A conformal image of the disc, of degree 13 and with twofold symmetry

The region is the image of |z| < 1 under f = z + z³/3 + 3z⁵/20 + 3z⁷/28 + z⁹/12 + z¹¹/44 + z¹³/52. Bound the lowest eigenvalue λ of the continuum −∇² with a hard wall.

Bounds are rounded outwards (lower ones down, upper ones up). Gaps and percentages come from the printed bounds.

Here f′ = 1 + z² + 3z⁴/4 + 3z⁶/4 + 3z⁸/4 + z¹⁰/4 + z¹²/4. As (1 − z²)f′ = 1 − z⁴/4 − z¹⁰/2 − z¹⁴/4 has a positive real part, f is close-to-convex and so one-to-one (Kaplan). Pulled back to the disc, with z = r exp(iθ), the problem is −∇²ψ = λ|f′|²ψ. The area is π(1 + 1/3 + 9/80 + 9/112 + 1/16 + 1/176 + 1/208) ≤ 1.59918π, so with j = 2.4048255…, Faber–Krahn gives λ ≥ j²/1.59918 ≥ 3.616. The trial state 1 − r² gives λ ≤ 1/(1/6 + 1/60 + 3/1120 + 1/896 + 1/1760 + 1/27456 + 1/43680) ≤ 5.327. The torsion function solves −∇²w₁ = |f′|² term by term:

source | term of w₁ | ∫source×w₁/π
1 | (1 − r²)/4 | 0.15480
r⁴ | (1 − r⁶)/36 | 0.02780
9r⁸/16 | 9(1 − r¹⁰)/1600 | 0.00651
9r¹²/16 | 9(1 − r¹⁴)/3136 | 0.00357
9r¹⁶/16 | (1 − r¹⁸)/576 | 0.00226
r²⁰/16 | (1 − r²²)/7744 | 0.00017
r²⁴/16 | (1 − r²⁶)/10816 | 0.00013
2r² × cos 2θ | (r² − r⁴)/6 × cos 2θ | 0.02107
3r⁶/2 × cos 2θ | (r² − r⁸)/40 × cos 2θ | 0.00668
9r¹⁰/8 × cos 2θ | 9(r² − r¹²)/1120 × cos 2θ | 0.00278
9r¹⁴/8 × cos 2θ | (r² − r¹⁶)/224 × cos 2θ | 0.00177
3r¹⁸/8 × cos 2θ | (r² − r²⁰)/1056 × cos 2θ | 0.00041
r²²/8 × cos 2θ | (r² − r²⁴)/4576 × cos 2θ | 0.00010
3r⁴/2 × cos 4θ | 3(r⁴ − r⁶)/40 × cos 4θ | 0.00353
3r⁸/2 × cos 4θ | (r⁴ − r¹⁰)/56 × cos 4θ | 0.00197
9r¹²/8 × cos 4θ | (r⁴ − r¹⁴)/160 × cos 4θ | 0.00095
3r¹⁶/8 × cos 4θ | 3(r⁴ − r¹⁸)/2464 × cos 4θ | 0.00022
3r²⁰/8 × cos 4θ | (r⁴ − r²²)/1248 × cos 4θ | 0.00016
3r⁶/2 × cos 6θ | 3(r⁶ − r⁸)/56 × cos 6θ | 0.00130
3r¹⁰/2 × cos 6θ | (r⁶ − r¹²)/72 × cos 6θ | 0.00082
3r¹⁴/8 × cos 6θ | 3(r⁶ − r¹⁶)/1760 × cos 6θ | 0.00014
3r¹⁸/8 × cos 6θ | 3(r⁶ − r²⁰)/2912 × cos 6θ | 0.00010
3r⁸/2 × cos 8θ | (r⁸ − r¹⁰)/24 × cos 8θ | 0.00047
r¹²/2 × cos 8θ | (r⁸ − r¹⁴)/264 × cos 8θ | 0.00011
3r¹⁶/8 × cos 8θ | 3(r⁸ − r¹⁸)/2080 × cos 8θ | 0.00006
r¹⁰/2 × cos 10θ | (r¹⁰ − r¹²)/88 × cos 10θ | 0.00004
r¹⁴/2 × cos 10θ | (r¹⁰ − r¹⁶)/312 × cos 10θ | 0.00003
r¹²/2 × cos 12θ | (r¹² − r¹⁴)/104 × cos 12θ | 0.00001

The last column adds up to m₁ ≤ 0.23796. The disc with the same torsional rigidity πm₁ has a lower level (Kohler-Jobin), so λ ≥ j²/√(8m₁) ≥ 4.1915. Iterate −∇²wₙ₊₁ = |f′|²wₙ exactly, with mₙ = ∫|f′|²wₙ/π and m₀ = area/π. Then wₙ has the energy m₂ₙ₋₁/m₂ₙ, an upper bound, and the variance m₂ₙ₋₂/m₂ₙ − (m₂ₙ₋₁/m₂ₙ)². From below, Payne–Rayner's (∫ψ)² ≥ (4π/λ)∫ψ² gives λ²ⁿ⁺¹ ≥ 4/m₂ₙ, and Temple can use λ₂ ≥ 7.23, twice Faber–Krahn's bound (Krahn–Szegő).

n | m₂ₙ₋₁ | m₂ₙ | variance | Payne–Rayner | Temple | upper | Temple's gap/upper | time so far
1 | 0.237955 | 0.0467983 | 8.318 | 4.4049 | 1.207 | 5.085 | 76% | 10 ms
2 | 0.00952740 | 0.00195584 | 0.20 | 4.5935 | 4.787 | 4.872 | 1.7% | 70 ms
3 | 0.000402582 | 8.29470×10⁻⁵ | 0.0231 | 4.6669 | 4.8437 | 4.8535 | 0.20% | 0.2 s

The best mixtures of the first two, three and four iterates put λ in [4.807, 4.859], [4.8489, 4.8506] and [4.850480, 4.850487]. Against the last upper bound, Faber–Krahn is 25% too low, and Kohler-Jobin 14%.